Raising a lower bound one three-body moment at a time: 4 electrons in 4 orbitals of the molecule NC1=NO1

The molecule CH₂N₂O (SMILES NC1=NO1, with its heavy atoms numbered from the left). It lies in the xy plane. Bond lengths in Å: C–N3 1.25; N3–O 1.58. We keep 4 electrons in 4 localized RHF/6-31G orbitals, and freeze the other 26. Filled in the mean field: 1 = p(N3) − p(O), 2 = πz(C–N3). Empty: 3 = πz*(C–N3), 4 = σ*(N3–O).

Let a_p and b_p remove an up and a down electron from orbital p, and E_pq = a_p†a_q + b_p†b_q. Then H = Σ h_pq E_pq + ½ Σ (pq|rs) (E_pq E_rs − δ_qr E_ps) is defined by these rounded integrals, with h_pq = h_qp and (pq|rs) = (qp|rs) = (rs|pq). Any others are set to zero. That can drop small repulsion integrals, apart from their mean field, which we add to h. With that and the rounding, this H is only a model of the active space. Energies are in millihartree.
h11 = −1906, h22 = −1790, h33 = −1281, h44 = −1639, h14 = 92, h23 = 102
(11|11) = 608, (11|22) = 368, (11|33) = 365, (11|44) = 517, (22|22) = 571, (22|33) = 455, (22|44) = 516, (33|33) = 513, (33|44) = 410, (44|44) = 647
(12|12) = 7, (13|13) = 7, (14|14) = 136, (23|23) = 117, (24|24) = 22, (34|34) = 10
(11|14) = 98, (11|23) = −8, (22|14) = −101, (22|23) = −89, (33|14) = −35, (33|23) = 42, (44|14) = −53, (44|23) = −97
(12|13) = −3, (12|24) = −11, (12|34) = 7, (13|24) = 7, (13|34) = −4, (14|23) = 54, (24|34) = −13

E₀ is the lowest energy of this finite-basis H for N↑ = 2 up and N↓ = 2 down electrons. Write u_p = a_p†a_p and d_p = b_p†b_p for the occupations. ⟨H⟩ is linear in the moments, the expectation values of normal-ordered products, which make up the reduced density matrices (RDMs). As H is real, we can take the state to be real, so that a product and its adjoint have the same moment. We also average every state over exchanging up and down, so that ⟨d1⟩ = ⟨u1⟩ and so on. Minimizing ⟨H⟩ over all values of the moments that meet a chosen set of necessary conditions is a semidefinite program, and gives a lower bound (the variational 2-RDM method, or bootstrap).

The N-representability conditions that we impose are:
- Sum rules: ⟨(N↑ − 2)X⟩ = ⟨(N↓ − 2)X⟩ = 0, where X is 1, a_p†a_q or b_p†b_q.
- Products of occupations have the moments of some probability distribution over determinants. Any other moment has the box bounds ±0.5.
- The square O†O has ⟨O†O⟩ ≥ 0 for every real combination O of the operators in a chosen basis, so that their moment matrix ⟨A†B⟩ is positive semidefinite. It has a block for each way of changing N↑ and N↓, up to exchanging them: a†a (with b†b and 1), a†b, aa, ba, a†a†, a†b†, a and a†. Complete blocks give the P (pair), Q (hole pair) and G (particle–hole) conditions.

This H is small enough to diagonalize, so we do that first. To make a trial state, we take the main kets of the exact lowest state, and optimize and round their amplitudes. This trial state, which we don't normalize, gives an upper bound. In its kets, pq creates the singlet pair a_p†b_q† + a_q†b_p†, and pp creates a_p†b_p†.
ψ = 200|11 22⟩ − 26|11 33⟩ − 26|22 44⟩ + 11|11 23⟩ − 11|14 23⟩ − 10|14 22⟩ − 5|11 44⟩ − 5|23 44⟩ + 5|33 44⟩ − 4|13 24⟩ + 4|14 33⟩
Its energy is U ≈ −4798.131, and its correlation energy, counted from its first ket, is 43. The orbitals hold 1.95, 1.95, 0.05 and 0.05 electrons. By the gap we mean U minus the lower bound, and by a gain or loss a rise or fall of the lower bound.

Let T be a product that moves one or two electrons, and let Π project on a pattern of occupations of some spin orbitals that T leaves alone, its spectators. The Cauchy–Schwarz inequality gives |⟨ΠT⟩| ≤ √(⟨ΠT†T⟩⟨ΠTT†⟩), which is the condition from a 2×2 moment matrix. For T = a1†a2, say, T†T = u2(1 − u1) and TT† = u1(1 − u2). So the right side has the probabilities of the determinants that ΠT acts on and leads to, and our distribution gives both. With one spectator for a T that moves two electrons, or two for a T that moves one, the left sides for all the patterns share a single new three-body moment z: the average of T times the spectators' occupations. Each confines z to an interval, and if the intervals don't meet, the minimizer is ruled out.

We start with these operators in the basis:
Complete blocks: a†a, a†b
The bound is then −4806.70.

At each step we add one three-body moment with its inequalities. A candidate's conflict is the highest lower end of its intervals minus the lowest upper end, which is never positive in a true state. We work it out for every new moment whose patterns can all occur. Where it is positive, we shortlist the moments with the largest conflicts, the best by a cheap score that uses ψ, and a few at random. We try each candidate by solving again, and keep the best. Those that we show or work through are picked afterwards: the winner, and a random sample of the others. Choices are made before rounding, and ties or very near ties are broken arbitrarily. Gains, losses and computed bounds follow from the rounded gaps, so a very small gain or loss shows as zero. Moments, matrix entries, weights and other diagnostics are each rounded from unrounded values, so they can disagree in the last digits, or show as zero when small. Numbers are computed in floating point unless they are called proved. Proved bounds are rounded outwards, and the windows between them come from the printed numbers, as do percentages. By the minimizer we mean the optimal moments, taken near their analytic centre if they aren't unique.

Step 1. The gap is 8.57. We try 15 candidates, and show 10.
The off-diagonal moments that lower the minimizer's energy most, relative to ψ, are ⟨a1†b1†b4a4⟩ = −0.159 (−0.129 in ψ; coefficient 272 in ⟨H⟩, counting every term with this moment), ⟨a2†b2†b3a3⟩ = −0.158 (−0.128 in ψ; coefficient 234 in ⟨H⟩), ⟨a2†b2†b4a4⟩ = −0.13 (−0.02 in ψ; coefficient 44 in ⟨H⟩) and ⟨a1†b1†b3a3⟩ = −0.12 (0.00 in ψ; coefficient 14 in ⟨H⟩).
The minimizer's likeliest determinants, leaving out mirror images, have these probabilities (and in ψ): u1u2d1d2 0.95 (0.95), u3u4d3d4 0.015 (0.0006), u1u3d1d3 0.0080 (0.016), u2u4d2d4 0.0078 (0.016), u1u2d1d3 0.0016 (0.0029), u1u3d2d4 0.0015 (0.0029), u2u4d3d4 0.0015 (0.0006).
Take T = a2†b2†b3a3 and z = ⟨u1T⟩. The minimizer has ⟨T⟩ = −0.158 (−0.128 in ψ; coefficient 234 in ⟨H⟩).
For u1 = 1, |z| ≤ √(0.00926 × 0.95) = 0.094.
For u1 = 0, |⟨T⟩ − z| ≤ √(0.016 × 0.0091) = 0.012, so −0.170 ≤ z ≤ −0.146.
The conflict is 0.052, and adding z gains 1.77.
Other candidates:
T | spectators | conflict | gain
a1†a4 | d2, d4 | 0.0081 | 0.01
a1†a4 | d3, d4 | 0.0081 | 0.00
a2†a3 | d1, d2 | 0.0071 | 0.05
a1†b1†b3a3 | u2 | 0.12 | 1.53
a1†b1†b4a4 | u2 | 0.052 | 2.09
a2†b2†b3a3 | u4 | 0.052 | 1.77
a2†b2†b4a4 | u1 | 0.10 | 2.70
a2†b2†b4a4 | u3 | 0.10 | 2.70
a1†b3†b4a3 | u2 | 0.00043 | 0.00
We keep T = a2†b2†b4a4 with spectator u1.

Step 2. The gap is 5.87. We try 14 candidates, and show 10.
(a) Take T = a2†a3 and z = ⟨d2d4T⟩. The minimizer has ⟨T⟩ = 0.0474 (0.0503 in ψ; coefficient 408 in ⟨H⟩), ⟨d2T⟩ = 0.0571 (0.0593 in ψ; coefficient −356 in ⟨H⟩) and ⟨d4T⟩ = 0.0045 (0.00442 in ψ; coefficient −388 in ⟨H⟩).
For d2 = 1 and d4 = 1, |z| ≤ √(0.00522 × 0.0098) = 0.0072.
For d2 = 1 and d4 = 0, |⟨d2T⟩ − z| ≤ √(0.001331 × 0.950) = 0.0356, so 0.0215 ≤ z ≤ 0.0927.
For d2 = 0 and d4 = 1, |⟨d4T⟩ − z| ≤ √(0.0117 × 0.00207) = 0.0049, so −0.0004 ≤ z ≤ 0.0094.
For d2 = 0 and d4 = 0, |⟨T⟩ − ⟨d2T⟩ − ⟨d4T⟩ + z| ≤ √(0.0117 × 0.00448) = 0.0072, so 0.0070 ≤ z ≤ 0.0214.
The conflict is 0.0143, and adding z gains 0.00.
(b) Take T = a2†a3 and z = ⟨d3d4T⟩. The minimizer has ⟨T⟩ = 0.0474 (0.0503 in ψ; coefficient 408 in ⟨H⟩), ⟨d3T⟩ = −0.0110 (−0.0091 in ψ; coefficient 168 in ⟨H⟩) and ⟨d4T⟩ = 0.0045 (0.00442 in ψ; coefficient −388 in ⟨H⟩).
For d3 = 1 and d4 = 1, |z| ≤ √(0.0078 × 0.00207) = 0.0040.
For d3 = 1 and d4 = 0, |⟨d3T⟩ − z| ≤ √(0.0117 × 0.00450) = 0.0073, so −0.0183 ≤ z ≤ −0.0037.
For d3 = 0 and d4 = 1, |⟨d4T⟩ − z| ≤ √(0.00918 × 0.0098) = 0.0095, so −0.0050 ≤ z ≤ 0.0140.
For d3 = 0 and d4 = 0, |⟨T⟩ − ⟨d3T⟩ − ⟨d4T⟩ + z| ≤ √(0.001331 × 0.950) = 0.0356, so −0.0895 ≤ z ≤ −0.0183.
The conflict is 0.0143, and adding z gains 0.02.
Other candidates:
T | spectators | conflict | gain
a1†a4 | d2, d4 | 0.011 | 0.01
a1†a4 | d3, d4 | 0.013 | 0.01
a2†a3 | d1, d2 | 0.014 | 0.00
a1†b1†b3a3 | u2 | 0.092 | 0.88
a1†b1†b4a4 | u2 | 0.036 | 1.24
a2†b2†b3a3 | u1 | 0.033 | 0.99
a2†b2†b3a3 | u4 | 0.033 | 0.99
a1†b4†b1a4 | u2 | 0.0010 | 0.16
We keep T = a1†b1†b4a4 with spectator u2.

Step 3. The gap is 4.63. We try 15 candidates, and show 10.
Off the diagonal, the energy is lowered most by ⟨d1a1†a4⟩ = −0.065 (−0.054 in ψ; coefficient 392 in ⟨H⟩), ⟨a2†b2†b3a3⟩ = −0.140 (−0.128 in ψ; coefficient 234 in ⟨H⟩), ⟨a1†b1†b4a4⟩ = −0.138 (−0.129 in ψ; coefficient 272 in ⟨H⟩) and ⟨a1†a4⟩ = −0.053 (−0.046 in ψ; coefficient 368 in ⟨H⟩).
(a) Take T = a1†a4 and z = ⟨u3d4T⟩. The minimizer has ⟨T⟩ = −0.053 (−0.046 in ψ; coefficient 368 in ⟨H⟩), ⟨u3T⟩ = −0.003 (−0.0025 in ψ; coefficient −124 in ⟨H⟩) and ⟨d4T⟩ = 0.011 (0.0087 in ψ; coefficient −212 in ⟨H⟩).
For u3 = 1 and d4 = 1, |z| ≤ √(0.0027 × 0.0074) = 0.004.
For u3 = 1 and d4 = 0, |⟨u3T⟩ − z| ≤ √(0.0065 × 0.012) = 0.009, so −0.012 ≤ z ≤ 0.006.
For u3 = 0 and d4 = 1, |⟨d4T⟩ − z| ≤ √(0.019 × 0) = 0.000, so 0.011 ≤ z ≤ 0.011.
For u3 = 0 and d4 = 0, |⟨T⟩ − ⟨u3T⟩ − ⟨d4T⟩ + z| ≤ √(0.00093 × 0.95) = 0.030, so 0.031 ≤ z ≤ 0.091.
The conflict is 0.027, and adding z gains 0.47.
(b) Take T = a1†a4 and z = ⟨d1d2T⟩. The minimizer has ⟨T⟩ = −0.053 (−0.046 in ψ; coefficient 368 in ⟨H⟩), ⟨d1T⟩ = −0.065 (−0.054 in ψ; coefficient 392 in ⟨H⟩) and ⟨d2T⟩ = −0.048 (−0.042 in ψ; coefficient −404 in ⟨H⟩).
For d1 = 1 and d2 = 1, |z| ≤ √(0 × 0.95) = 0.000.
For d1 = 1 and d2 = 0, |⟨d1T⟩ − z| ≤ √(0.0092 × 0.012) = 0.011, so −0.076 ≤ z ≤ −0.054.
For d1 = 0 and d2 = 1, |⟨d2T⟩ − z| ≤ √(0.019 × 0.00093) = 0.004, so −0.052 ≤ z ≤ −0.044.
For d1 = 0 and d2 = 0, |⟨T⟩ − ⟨d1T⟩ − ⟨d2T⟩ + z| ≤ √(0.00095 × 0.0065) = 0.002, so −0.062 ≤ z ≤ −0.058.
The conflict is 0.058, and adding z gains 0.66.
Other candidates:
T | spectators | conflict | gain
a1†a4 | u2, d1 | 0.029 | 0.78
a1†a4 | d1, d3 | 0.017 | 0.41
a1†a4 | d2, d4 | 0.055 | 0.57
a1†a4 | d3, d4 | 0.057 | 0.61
a1†b1†b3a3 | u2 | 0.056 | 0.49
a1†b1†b3a3 | u4 | 0.056 | 0.49
a2†b2†b3a3 | u1 | 0.018 | 0.45
a2†b4†b2a4 | u1 | 0.0039 | 0.26
We keep T = a1†a4 with spectators u2 and d1.

Step 4. The gap is 3.85. We try 15 candidates, and show 7.
The minimizer's likeliest determinants, leaving out mirror images, have these probabilities (and in ψ): u1u2d1d2 0.94 (0.95), u2u4d2d4 0.018 (0.016), u1u3d1d3 0.015 (0.016), u1u2d3d4 0.0028 (0.0012), u3u4d3d4 0.0027 (0.0006), u1u3d2d4 0.0026 (0.0029), u1u2d1d3 0.0023 (0.0029).
Take T = a1†b1†b3a2 and z = ⟨d4T⟩. The minimizer has ⟨T⟩ = 0.0022 (0.0006 in ψ; coefficient −12 in ⟨H⟩).
For d4 = 1, |z| ≤ √(0 × 0) = 0.0000.
For d4 = 0, |⟨T⟩ − z| ≤ √(0 × 0.0023) = 0.0000, so 0.0022 ≤ z ≤ 0.0022.
The conflict is 0.0022, and adding z gains 0.02.
Other candidates:
T | spectators | conflict | gain
a1†a4†a3a2 | d4 | 0.00072 | 0.04
a1†b1†b3a3 | u4 | 0.038 | 0.30
a1†b2†b4a3 | u2 | 0.024 | 0.25
a1†b2†b4a3 | u4 | 0.024 | 0.25
a1†b3†b4a2 | u3 | 0.0071 | 0.30
a1†b3†b4a2 | u4 | 0.0071 | 0.30
We keep T = a1†b3†b4a2 with spectator u3.

Step 5. The gap is 3.55. We try 14 candidates, and show 8.
Off the diagonal, the energy is lowered most by ⟨a2†b2†b3a3⟩ = −0.138 (−0.128 in ψ; coefficient 234 in ⟨H⟩), ⟨a1†a2†a4a3⟩ = 0.043 (0.032 in ψ; coefficient −188 in ⟨H⟩), ⟨a1†b1†b4a4⟩ = −0.136 (−0.129 in ψ; coefficient 272 in ⟨H⟩) and ⟨d1a1†a4⟩ = −0.0566 (−0.0544 in ψ; coefficient 392 in ⟨H⟩).
(a) Take T = a1†b4†b1a4 and z = ⟨u2T⟩. The minimizer has ⟨T⟩ = 0.00712 (0.0064 in ψ; coefficient 272 in ⟨H⟩).
For u2 = 1, |z| ≤ √(0.002592 × 0.00269) = 0.00264.
For u2 = 0, |⟨T⟩ − z| ≤ √(0.00406 × 0.003958) = 0.00401, so 0.00311 ≤ z ≤ 0.01113.
The conflict is 0.00047, and adding z gains 0.02.
(b) Take T = a1†b4†b2a2 and z = ⟨u3T⟩. The minimizer has ⟨T⟩ = −0.0029 (−0.0012 in ψ; coefficient −44 in ⟨H⟩).
For u3 = 1, |z| ≤ √(0.0000093 × 0.0014) = 0.0001.
For u3 = 0, |⟨T⟩ − z| ≤ √(0 × 0.0010) = 0.0000, so −0.0029 ≤ z ≤ −0.0029.
The conflict is 0.0028, and adding z gains 0.01.
Other candidates:
T | spectators | conflict | gain
a1†b1†b3a3 | u2 | 0.045 | 0.39
a1†b1†b3a3 | u4 | 0.045 | 0.39
a1†b2†b1a2 | u3 | 0.0025 | 0.06
a2†b2†b3a3 | u1 | 0.0078 | 0.02
a1†b4†b2a2 | d3 | 0.0029 | 0.01
a2†b4†b2a4 | u3 | 0.0026 | 0.09
We keep T = a1†b1†b3a3 with spectator u2.

Step 6. The gap is 3.16. We try 14 candidates, and show 7.
(a) Take T = a2†b3†b4a4 and z = ⟨u3T⟩. The minimizer has ⟨T⟩ = 0.0028 (−0.001 in ψ; coefficient −52 in ⟨H⟩).
For u3 = 1, |z| ≤ √(0.0011 × 0.000060) = 0.0003.
For u3 = 0, |⟨T⟩ − z| ≤ √(0.000041 × 0.0027) = 0.0003, so 0.0025 ≤ z ≤ 0.0031.
The conflict is 0.0022, and adding z gains 0.00.
(b) Take T = a2†b4†b2a4 and z = ⟨u1T⟩. The minimizer has ⟨T⟩ = −0.0044 (−0.0013 in ψ; coefficient 44 in ⟨H⟩).
For u1 = 1, |z| ≤ √(0.00021 × 0.0029) = 0.0008.
For u1 = 0, |⟨T⟩ − z| ≤ √(0.0029 × 0.00021) = 0.0008, so −0.0052 ≤ z ≤ −0.0036.
The conflict is 0.0028, and adding z gains 0.10.
Other candidates:
T | spectators | conflict | gain
a1†b2†b1a2 | u4 | 0.0029 | 0.05
a2†b2†b3a3 | u1 | 0.0072 | 0.04
a2†b2†b3a3 | u4 | 0.0072 | 0.04
a2†b3†b4a4 | u1 | 0.0022 | 0.00
a1†b4†b2a2 | u4 | 0.0023 | 0.00
We keep T = a2†b4†b2a4 with spectator u1.

Step 7. The gap is 3.06. We try 14 candidates, and show 8.
Off the diagonal, the energy is lowered most by ⟨a2†b2†b3a3⟩ = −0.137 (−0.128 in ψ; coefficient 234 in ⟨H⟩), ⟨a1†b1†b4a4⟩ = −0.136 (−0.129 in ψ; coefficient 272 in ⟨H⟩), ⟨a1†a2†a4a3⟩ = 0.040 (0.032 in ψ; coefficient −188 in ⟨H⟩) and ⟨a2†a3⟩ = 0.0483 (0.0503 in ψ; coefficient 408 in ⟨H⟩).
The minimizer's likeliest determinants, leaving out mirror images, have these probabilities (and in ψ): u1u2d1d2 0.94 (0.95), u2u4d2d4 0.018 (0.016), u1u3d1d3 0.016 (0.016), u1u2d3d4 0.0030 (0.0012), u1u3d2d4 0.0029 (0.0029), u1u2d1d3 0.0023 (0.0029), u3u4d3d4 0.0022 (0.0006).
(a) Take T = a2†b2†b3a3 and z = ⟨u1T⟩. The minimizer has ⟨T⟩ = −0.1365 (−0.128 in ψ; coefficient 234 in ⟨H⟩).
For u1 = 1, |z| ≤ √(0.01620 × 0.9442) = 0.1237.
For u1 = 0, |⟨T⟩ − z| ≤ √(0.00258 × 0.0177) = 0.0068, so −0.1433 ≤ z ≤ −0.1297.
The conflict is 0.0060, and adding z gains 0.04.
(b) Take T = a1†b4†b2a2 and z = ⟨u3T⟩. The minimizer has ⟨T⟩ = −0.0023 (−0.0012 in ψ; coefficient −44 in ⟨H⟩).
For u3 = 1, |z| ≤ √(0.000061 × 0.00040) = 0.0002.
For u3 = 0, |⟨T⟩ − z| ≤ √(0 × 0.0012) = 0.0000, so −0.0023 ≤ z ≤ −0.0023.
The conflict is 0.0021, and adding z gains 0.01.
Other candidates:
T | spectators | conflict | gain
a1†b2†b1a2 | u3 | 0.0014 | 0.02
a2†b3†b4a4 | u1 | 0.0030 | 0.02
a2†b3†b4a4 | u3 | 0.0030 | 0.02
a2†b3†b4a4 | d1 | 0.0019 | 0.01
a3†b3†b4a4 | u2 | 0.0028 | 0.01
a1†b4†b2a2 | d1 | 0.0020 | 0.01
We keep T = a2†b2†b3a3 with spectator u1.

Step 8. The gap is 3.02. We try 14 candidates, and show 7.
Take T = a1†b4†b3a3 and z = ⟨d1T⟩. The minimizer has ⟨T⟩ = −0.00172 (0.0005 in ψ; coefficient −16 in ⟨H⟩).
For d1 = 1, |z| ≤ √(0.00031 × 0.000038) = 0.00011.
For d1 = 0, |⟨T⟩ − z| ≤ √(0.000055 × 0.000000000009) = 0.00000, so −0.00172 ≤ z ≤ −0.00172.
The conflict is 0.00161, and adding z gains 0.00.
Other candidates:
T | spectators | conflict | gain
a2†a3 | u1, d3 | 0.0016 | 0.03
a2†a3 | u4, d3 | 0.0016 | 0.03
a2†b3†b4a4 | u1 | 0.0033 | 0.02
a2†b3†b4a4 | u3 | 0.0033 | 0.02
a1†b4†b1a4 | u3 | 0.00053 | 0.02
a1†b4†b2a2 | d3 | 0.0019 | 0.01
We keep T = a2†a3 with spectators u1 and d3.

Step 9. The gap is 2.986. We try 15 candidates, and show 10.
Off the diagonal, the energy is lowered most by ⟨a1†b1†b4a4⟩ = −0.136 (−0.129 in ψ; coefficient 272 in ⟨H⟩), ⟨a2†b2†b3a3⟩ = −0.136 (−0.128 in ψ; coefficient 234 in ⟨H⟩), ⟨a1†a2†a4a3⟩ = 0.040 (0.032 in ψ; coefficient −188 in ⟨H⟩) and ⟨d4a2†a3⟩ = 0.0068 (0.0044 in ψ; coefficient −388 in ⟨H⟩).
(a) Take T = a1†b2†b1a3 and z = ⟨u4T⟩. The minimizer has ⟨T⟩ = −0.00223 (−0.0013 in ψ; coefficient −12 in ⟨H⟩).
For u4 = 1, |z| ≤ √(0.00132 × 0.000262) = 0.00059.
For u4 = 0, |⟨T⟩ − z| ≤ √(0.00026 × 0.000000000015) = 0.00000, so −0.00223 ≤ z ≤ −0.00223.
The conflict is 0.00164, and adding z gains 0.058.
(b) Take T = a3†b3†b4a4 and z = ⟨u2T⟩. The minimizer has ⟨T⟩ = −0.0052 (0.003 in ψ; coefficient 20 in ⟨H⟩).
For u2 = 1, |z| ≤ √(0.017 × 0.000054) = 0.0010.
For u2 = 0, |⟨T⟩ − z| ≤ √(0.000157 × 0.018) = 0.0017, so −0.0069 ≤ z ≤ −0.0035.
The conflict is 0.0025, and adding z gains 0.007.
Other candidates:
T | spectators | conflict | gain
a1†b2†b1a2 | u3 | 0.0015 | 0.020
a2†b3†b4a4 | u1 | 0.0028 | 0.020
a2†b3†b4a4 | u3 | 0.0028 | 0.020
a3†b3†b4a4 | u1 | 0.0025 | 0.007
a1†b4†b1a4 | u3 | 0.00024 | 0.004
a1†b4†b2a2 | u3 | 0.0018 | 0.007
a1†b4†b2a2 | u4 | 0.0018 | 0.007
a2†b4†b3a4 | d1 | 0.0015 | 0.029
We keep T = a1†b2†b1a3 with spectator u4.

With 9 three-body moments, the bound is −4801.059 and the gap is 2.928. We stop here to keep the program small. This is what each of the earlier moments is now worth:
T | spectators | gain when added | loss if removed now
a2†b2†b4a4 | u1 | 2.70 | 1.23
a1†b1†b4a4 | u2 | 1.24 | 0.29
a1†a4 | u2, d1 | 0.78 | 0.13
a1†b3†b4a2 | u3 | 0.30 | 0.051
a1†b1†b3a3 | u2 | 0.39 | 0.44
a2†b4†b2a4 | u1 | 0.10 | 0.13
a2†b2†b3a3 | u1 | 0.04 | 0.064
a2†a3 | u1, d3 | 0.03 | 0.021
Adding all the 231 other such moments whose patterns can all occur would leave a gap of 2.758.
For comparison, complete P, Q and G conditions with our distribution over determinants but none of these inequalities would leave a gap of 4.11. Adding the T1 and T2 conditions as well, ⟨O†O + OO†⟩ ≥ 0 for every cubic O, would leave 0.145.

The sum-of-squares certificate for the conditions that we chose, rounded to rational numbers and verified in exact arithmetic, proves E₀ ≥ −4801.060.

With the trial state, we have proved −4801.060 ≤ E₀ ≤ −4798.131, a window of 2.929, or 6.8% of ψ's correlation energy. Our earlier diagonalization gave E₀ ≈ −4798.227, so the lower bound is off by 2.833 and the upper by 0.096.